3-state Potts model on the honeycomb lattice, with J₁, J₂ and J₃

The infinite honeycomb lattice consists of the integer points (x, y) with x − y not divisible by 3, with metric R² = x² + xy + y². Each site has one of 3 colours s, and H = Σ J δ(sᵢ, sⱼ), counting each pair once, with couplings labelled by symmetry class.

class | R² | example | pairs per site
1 | 1 | (1,0) to (0,1) | 3/2
2 | 3 | (2,0) to (0,1) | 3
3 | 4 | (−1,0) to (1,0) | 3/2

Bound the ground-state energy per site, E₀, for (J₁, J₂, J₃) = (8, 1, −2), (3, 1, −1), (8, 3, 1), (5, 3, 3), (−1, 1, 1) and (3, 1, 3).

With spatial averages P = ⟨δ(sᵢ, sⱼ)⟩, the energy per site is E = (3/2)J₁P₁ + 3J₂P₂ + (3/2)J₃P₃. An inequality that holds in every state of a small cluster can be averaged over all the cluster's symmetry images. That makes it a linear constraint on these moments in any configuration, periodic or not. Below, a, b, c, … are the values on a cluster's sites, in order, and brackets give the classes of their pairs. Each step adds a constraint that the last optimum violates, and minimizes E again. The steps were picked from a wider search, with the final certificate known.

For (8, 1, −2), E = 12P₁ + 3P₂ − 3P₃. Term by term, E ≥ −3 at the moments (P₁, P₂, P₃) = (0, 0, 1).
On the centred triangle a (1,−1), b (1,0), c (2,0), d (0,1) [ab, bc, bd in class 1; ac, ad, cd in 2], unit weights give ⟨Σ N²⟩ = 4 + 6P₁ + 6P₂ ≥ 4+1+1, or L₁ = −1 + 3P₁ + 3P₂ ≥ 0. Here N is the total weight of the sites of one colour, and 3 integers with a given sum have the least Σ N² when as equal as possible. It was −1 at the last optimum; now linear programming gives E ≥ −2 at (0, 1/3, 1).
On the right triangle a (−1,0), b (1,0), c (0,1) [bc in 1; ac in 2; ab in 3], weights −1, 1, 1 give ⟨Σ N²⟩ = 3 + 2P₁ − 2P₂ − 2P₃ ≥ 1, or L₂ = 1 + P₁ − P₂ − P₃ ≥ 0. It was −1/3; now E ≥ −1 at (0, 1/3, 2/3).
The certificate is E + 1 = 2L₁ + 3L₂ + 3P₁, in which no term is negative. From above, a search of periodic cells suggests colour 1 at (0,−1), (5,0), (0,1), (2,1), (1,3), (1,5); colour 2 at (−1,0), (1,0), (3,1), (5,1), (1,2), (0,5); otherwise colour 3, with periods (3,3), (−3,6) (18-site 3×3 cell). Per cell 0 of 27, 18 of 54 and 18 of 27 pairs are alike, which matches the optimum, so E₀ = −1.
Relative to the ordering energy (a uniformly random configuration’s energy minus this one’s), 4 + 1 = 5, the gap went 40%, 20%, 0, and dropping one constraint reopens it to 40% (L₁) or 20% (L₂). For general couplings the multipliers are (2J₂ − J₃)/2 on L₁, −3J₃/2 on L₂ and (3J₁ − 6J₂ + 6J₃)/2 on P₁. Varying J₃ alone, the proof holds for −3 ≤ J₃ ≤ 0. Below −3 the structure is beaten by colour 1 at (0,1), (2,1); colour 2 at (3,1), (1,3); otherwise colour 3, with periods (2,2), (−2,4) (8-site 2×2 cell), with moments (1/6, 1/6, 1). Above 0 it is beaten by colour 1 where x − y ≡ 1, 5 mod 9; colour 2 for 4, 8; otherwise colour 3 (6-site cell), with moments (0, 1/3, 1/3).

For (3, 1, −1), E = (9/2)P₁ + 3P₂ − (3/2)P₃. With L₁ and L₂, E ≥ −1/4 at (1/6, 1/6, 1).
The certificate is E + 1/4 = (5/4)L₁ + (3/4)L₂ + (3/4)(1 − P₃). Take colour 1 at (0,1), (2,1); colour 2 at (3,1), (1,3); otherwise colour 3, with periods (2,2), (−2,4) (8-site 2×2 cell). Per cell 2 of 12, 4 of 24 and 12 of 12 pairs are alike, which matches the optimum, so E₀ = −1/4.
Relative to the ordering energy, 2 + 1/4 = 9/4, dropping one constraint reopens the gap to 56% (L₁) or 11% (L₂). As P₁ = 1/6 + (1/6)L₁ + (1/2)L₂ − (1/2)(1 − P₃), any configuration within ε of E₀ has 1/6 − (2/3)ε ≤ P₁ ≤ 1/6 + (2/3)ε.

For (8, 3, 1), E = 12P₁ + 9P₂ + (3/2)P₃. With L₁ and L₂, E ≥ 3 at (0, 1/3, 0).
On a (1,0), b (2,0), c (0,1), d (0,2) [ab, ac, cd in 1; ad, bc in 2; bd in 3], unit weights give ⟨Σ N²⟩ = 4 + 6P₁ + 4P₂ + 2P₃ ≥ 4+1+1, or L₃ = −1 + 3P₁ + 2P₂ + P₃ ≥ 0. It was −1/3; now E ≥ 7/2 at (0, 1/3, 1/3).
The certificate is E − 7/2 = 2L₁ + (3/2)L₃ + (3/2)P₁. Take colour 1 where x − y ≡ 1, 5 mod 9; colour 2 for 4, 8; otherwise colour 3 (6-site cell). Per cell 0 of 9, 6 of 18 and 3 of 9 pairs are alike, which matches the optimum, so E₀ = 7/2.
Relative to the ordering energy, 15/2 − 7/2 = 4, the gap went 13%, 0, and dropping one constraint reopens it to 50% (L₁) or 13% (L₃). The simpler choice of colour 1 where x − y ≡ 2 mod 6; colour 2 for 5; otherwise colour 3 (4-site cell) has moments (0, 2/3, 0), so the certificate's nonzero terms are L₁ = 1 and L₃ = 1/3, and it lies 2·1 + (3/2)·(1/3) = 5/2 above the lower bound.

For (5, 3, 3), E = (15/2)P₁ + 9P₂ + (9/2)P₃. With L₁ to L₃, E ≥ 5/2 at (1/3, 0, 0).
On a (1,0), b (2,0), c (0,1), d (1,2) [ab, ac in 1; bc, bd, cd in 2; ad in 3], unit weights give ⟨Σ N²⟩ = 4 + 4P₁ + 6P₂ + 2P₃ ≥ 4+1+1, or L₄ = −1 + 2P₁ + 3P₂ + P₃ ≥ 0. It was −1/3; now E ≥ 33/10 at (1/5, 1/5, 0).
On the rectangle a (0,−1), b (−1,0), c (1,0), d (0,1) [ab, cd in 1; ac, bd in 2; ad, bc in 3], unit weights give ⟨Σ N²⟩ = 4 + 4P₁ + 4P₂ + 4P₃ ≥ 4+1+1, or L₅ = −1 + 2P₁ + 2P₂ + 2P₃ ≥ 0. It was −1/5; now E ≥ 7/2 at (1/6, 1/6, 1/6).
On a (1,0), b (2,0), c (0,1), d (2,1), e (0,2) [ab, ac, bd, ce in 1; ad, ae, bc, de in 2; be, cd in 3], unit weights give ⟨Σ N²⟩ = 5 + 8P₁ + 8P₂ + 4P₃ ≥ 4+4+1, or L₆ = −1 + 2P₁ + 2P₂ + P₃ ≥ 0. It was −1/6; now E ≥ 15/4 at (1/2, 0, 0).
On the sites of L₁, weights 1, −1, 1, 1 give ⟨Σ N²⟩ = 4 − 6P₁ + 6P₂ ≥ 1+1, or L₇ = 1 − 3P₁ + 3P₂ ≥ 0. It was −1/2; now E ≥ 31/8 at (5/12, 1/12, 0).
On a (2,−2), b (0,−1), c (1,−1), d (3,−1), e (1,0), f (2,0), g (−1,1), k (0,1), l (2,1), m (0,2), with [ab] for δ(a, b), add these lines, whose means follow the arrows:
  2([ce] + [ef] + [ek]) + [ac] + [bc] + [df] + [fl] + [gk] + [km] → 12P₁
  2([ad] + [ae] + [be] + [bg] + [de] + [eg] + [el] + [em] + [lm]) + [ab] + [cf] + [ck] + [dl] + [fk] + [gm] → 24P₂
  2([af] + [bk] + [cd] + [cg] + [fm] + [kl]) → 12P₃
Over 3¹⁰ states the least sum is 8, so L₈ = −2 + 3P₁ + 6P₂ + 3P₃ ≥ 0. It was −1/4; now E ≥ 4 at (1/3, 0, 1/3).
The certificate is E − 4 = 3L₆ + (1/2)L₈. Take colour 1 at (1,0), (0,1); colour 2 at (2,0), (2,1); otherwise colour 3, with periods (3,0), (0,3) (6-site √3×√3 cell). Per cell 3 of 9, 0 of 18 and 3 of 9 pairs are alike, which matches the optimum, so E₀ = 4.
Relative to the ordering energy, 7 − 4 = 3, the gap went 50%, 23%, 17%, 8.3%, 4.2%, 0, and dropping one constraint reopens it to 17% (L₆) or 4.2% (L₈). For general couplings the multipliers are (3J₁ + 6J₂ − 9J₃)/2 on L₆, J₂ − J₃ on L₇ and (4J₃ − J₁ − 2J₂)/2 on L₈. Varying J₂ alone, the proof holds for 3 ≤ J₂ ≤ 7/2. Below 3 the structure is beaten by colour 1 where 4x − 7y ≡ 1, 2, 5, 11, 22, 28, 31, 32 mod 36; colour 2 for 4, 7, 8, 13, 14, 17, 23, 34; otherwise colour 3 (24-site cell), with moments (1/3, 1/6, 0).

For (−1, 1, 1), E = −(3/2)P₁ + 3P₂ + (3/2)P₃. With L₁ to L₈, E ≥ −1/3 at (4/9, 1/9, 0).
On the sites of L₈, add:
  [ce] + [ef] + [ek] → 3P₁
  2([ab] + [ad] + [ae] + [be] + [bg] + [de] + [dl] + [eg] + [el] + [em] + [gm] + [lm]) + [cf] + [ck] + [fk] → 27P₂
  2([af] + [bk] + [cd] + [cg] + [fm] + [kl]) → 12P₃
Over 3¹⁰ states the least sum is 5, so L₉ = −5 + 3P₁ + 27P₂ + 12P₃ ≥ 0. It was −2/3; now E ≥ −3/10 at (7/15, 2/15, 0).
On a (0,−2), b (2,−2), c (0,−1), d (1,−1), e (−2,0), f (−1,0), g (1,0), k (2,0), l (−1,1), m (0,1), o (−2,2), p (0,2), add:
  −([ac] + [bd] + [cd] + [cf] + [dg] + [ef] + [fl] + [gk] + [gm] + [lm] + [lo] + [mp]) → −12P₁
  [ad] + [af] + [bc] + [bg] + [ce] + [cg] + [cl] + [df] + [dk] + [dm] + [el] + [fm] + [fo] + [gl] + [gp] + [km] + [lp] + [mo] → 18P₂
  [cm] + [dl] + [fg] → 3P₃
Over 3¹² states the least sum is −3, so L₁₀ = 1 − 4P₁ + 6P₂ + P₃ ≥ 0. It was −1/15; now E ≥ −23/84 at (19/42, 17/126, 0).
The certificate is E + 23/84 = (1/42)L₉ + (11/28)L₁₀ + (23/28)P₃. Take colour 1 at (0,1), (1,3); colour 2 at (0,2), (1,2); otherwise colour 3, with periods (2,2), (−2,4) (8-site 2×2 cell). Per cell 6 of 12, 4 of 24 and 0 of 12 pairs are alike, and the moments are (1/2, 1/6, 0), so −23/84 ≤ E₀ ≤ −1/4. The gap, (1/42)·1 = 1/42, comes from L₉ = 1. The search did not close it.
Relative to the ordering energy, 1 + 1/4 = 5/4, the gap went 6.7%, 4.0%, 1.9%, and dropping one constraint widens it to 2.9% (L₉) or 4.0% (L₁₀). The simpler choice of colour 1 at (1,0), (0,1); colour 2 at (2,0), (2,1); otherwise colour 3, with periods (3,0), (0,3) (6-site √3×√3 cell) has moments (1/3, 0, 1/3), so the certificate's nonzero term is P₃ = 1/3, and it lies (23/28)·(1/3) = 23/84 above the lower bound.

For (3, 1, 3), E = (9/2)P₁ + 3P₂ + (9/2)P₃. With L₁ to L₁₀, E ≥ 3/2 at (0, 1/2, 0).
On a (1,0), b (2,0), c (0,1), d (2,1), e (0,2), add:
  2([ab] + [ac] + [bd] + [ce]) → 8P₁
  2[bc] + [ad] + [ae] + [de] → 5P₂
  2([be] + [cd]) → 4P₃
Over 3⁵ states the least sum is 3, so L₁₁ = −3 + 8P₁ + 5P₂ + 4P₃ ≥ 0. It was −1/2; now E ≥ 7/4 at (1/6, 1/3, 0).
The certificate is E − 7/4 = (1/4)L₆ + (1/2)L₁₁ + (9/4)P₃. Take colour 1 where 4x − 7y ≡ 1, 2, 4, 7, 14, 17, 19, 20 mod 36; colour 2 for 8, 10, 11, 13, 23, 28, 29, 34; otherwise colour 3 (24-site cell). Per cell 6 of 36, 24 of 72 and 0 of 36 pairs are alike, which matches the optimum, so E₀ = 7/4.
Relative to the ordering energy, 4 − 7/4 = 9/4, the gap went 11%, 0, and dropping one constraint reopens it to 11% (L₁₁). Dropping just L₆ costs nothing. As P₁ = 1/6 − (5/6)L₆ + (1/3)L₁₁ − (1/2)P₃, any configuration within ε of E₀ has 1/6 − (10/3)ε ≤ P₁ ≤ 1/6 + (2/3)ε.

The searches whose results were kept took 1 s.